Young-diagram inequalities for the SU(4) chain of linked three-pointed stars

For each n ∈ ℤ, the sites aₙ, bₙ, cₙ and dₙ have four states (colours), P swaps two sites, and

H = Σₙ [2 [P(aₙ, bₙ) + P(bₙ, cₙ) + P(bₙ, dₙ)] + P(dₙ, aₙ₊₁)].

Bound the ground-state energy per cell, e, in exact rationals.

Bounds and percentage ranges are rounded outwards (lower ends down, upper ends up), but values after ≈ are rounded to the nearest. The gap and percentages come from the printed bounds.

Averaged over n, let x = ⟨P(aₙ, bₙ) + P(bₙ, dₙ)⟩/2, y = ⟨P(bₙ, cₙ)⟩ and z = ⟨P(dₙ, aₙ₊₁)⟩, so that e = 4x + 2y + z. A block here is two groups of sites, with one coupling inside each and one between them. The sum P(A) of all swaps in a group equals Σ(column − row) over the boxes of its Young diagram, which has at most four rows and is written by row lengths. The swaps across are P(A; B) = P(A ∪ B) − P(A) − P(B), and α⊗β → γ gives the diagrams of A, B and A ∪ B. A block's lowest level, averaged over its images under the lattice's symmetries, is a linear inequality on the means, and a linear program combines these.

Single bonds give x ≥ −1, y ≥ −1 and z ≥ −1, so e ≥ −4 − 2 − 1 = −7. Such blocks of three, four, five or six gain nothing in x, y and z alone.

Bring in the uncoupled p = ⟨P(bₙ, aₙ₊₁) + P(dₙ, bₙ₊₁)⟩/2, which must cancel in the end:
- P(d₁, a₂, c₂, d₂, a₃; b₂) is least for [221]⊗[1] → [2211], at −5 + 2 = −3, tied with [311]⊗[1] → [3111], so 2x + y + 2p ≥ −3.
- 2P(d₁, b₂; a₂) − P(d₁, b₂) is least for [11]⊗[1] → [111], at 2(−3 + 1) − (−1) = −3, tied with [2]⊗[1] → [21], so 2x + 2z − p ≥ −3.
Then e = (5/2)x + (1/4)(2x + y + 2p) + (1/2)(2x + 2z − p) + (7/4)y ≥ −5/2 − 3/4 − 3/2 − 7/4 = −13/2 = −6.5. An optimal point is x = −1, y = −1, z = −1/2, p = 0.

Bring in the uncoupled q = ⟨P(aₙ, cₙ) + P(cₙ, dₙ)⟩/2 and r = ⟨P(aₙ, dₙ)⟩, which must cancel in the end:
- 2P(a₁, c₁, a₂; b₁, d₁) − P(b₁, d₁) is least for [111]⊗[2] → [2111], at 2(−5 + 3 − 1) − 1 = −7, tied with [21]⊗[11] → [2111] and [21]⊗[2] → [221], so x + 2y + 2z + 2p + 2q + 2r ≥ −7.
- 3P(a₁, c₁, d₁; b₁) − P(a₁, c₁, d₁) is least for [111]⊗[1] → [1111], at 3(−6 + 3) − (−3) = −6, tied with [21]⊗[1] → [211] and [3]⊗[1] → [31], so 6x + 3y − 2q − r ≥ −6.
- P(a₁, b₁, c₁, a₂; d₁) is least for [211]⊗[1] → [2111], at −5 + 2 = −3, so x + z + q + r ≥ −3.
- 2P(a₁, d₁; b₁) − P(a₁, d₁) is least for [11]⊗[1] → [111], at 2(−3 + 1) − (−1) = −3, tied with [2]⊗[1] → [21], so 4x − r ≥ −3.
Then e = (2/21)(x + 2y + 2z + 2p + 2q + 2r) + (13/42)(6x + 3y − 2q − r) + (4/21)(2x + 2z − p) + (3/7)(x + z + q + r) + (13/42)(4x − r) + (37/42)y ≥ −2/3 − 13/7 − 4/7 − 9/7 − 13/14 − 37/42 = −130/21 ≈ −6.1905. An optimal point is x = −19/21, y = −1, z = −4/7, p = 1/21, q = −19/21, r = −13/21.

All two-group blocks of up to six among seven consecutive sites (ordered a₁, b₁, c₁, d₁, a₂, …), with 16 unknowns, give e ≥ −171/28 ≈ −6.1071 from 8 inequalities, a separate certificate that is not printed. The uncoupled p, q and r were picked with hindsight, by trying subsets of the means in this program's certificate.

From above, take products of antisymmetrized blocks. A swap is −1 inside one, and between blocks its mean is the chance of equal colours. Periods of 1, 2 and 3 cells were searched.
- Single sites, repeated every cell: give colour 1 to a₁, c₁, colour 2 to b₁ and colour 3 to d₁. Then x = 0, y = 0 and z = 0, so e ≤ 0.
- Pairs, repeated every cell: antisymmetrize b₁c₁ in colours {1, 2} and d₁a₂ in colours {3, 4}. Then x = 0, y = −1 and z = −1, so e ≤ −3.
- Up to four sites, repeated every cell: antisymmetrize a₁b₁c₁d₁ in a singlet. Then x = −1, y = −1 and z = 1/4, so e ≤ −23/4 = −5.75.

Numerically, weighted clusters of 8 sites certify e ≥ −6.032 (0.4 s for the best cluster tried), and a matrix-product state of bond dimension 32 certifies e ≤ −5.973 (5 s). The gap between the rational bounds −171/28 (from all two-group blocks) and −23/4 is 0.357, about 4.6% of the best upper bound's depth below the infinite-temperature energy of 1.75. By the numerical bounds, the rational lower bound's own error is 21 to 38% of that gap.

The matrix-product state has x = −0.9458, y = −0.9919, z = −0.2065, p = 0.2340, q = −0.9174 and r = −0.8378 (uncertified). Its excess over −130/21, which includes its own error, is the sum of each inequality's slack times its multiplier:

inequality | slack | multiplier | product
x + 2y + 2z + 2p + 2q + 2r ≥ −7 | 0.6150 | 2/21 | 0.0586
6x + 3y − 2q − r ≥ −6 | 0.0221 | 13/42 | 0.0068
2x + 2z − p ≥ −3 | 0.4614 | 4/21 | 0.0879
x + z + q + r ≥ −3 | 0.0925 | 3/7 | 0.0396
4x − r ≥ −3 | 0.0546 | 13/42 | 0.0169
y ≥ −1 | 0.0081 | 37/42 | 0.0071

These products, from the rounded means, add up to 0.2169.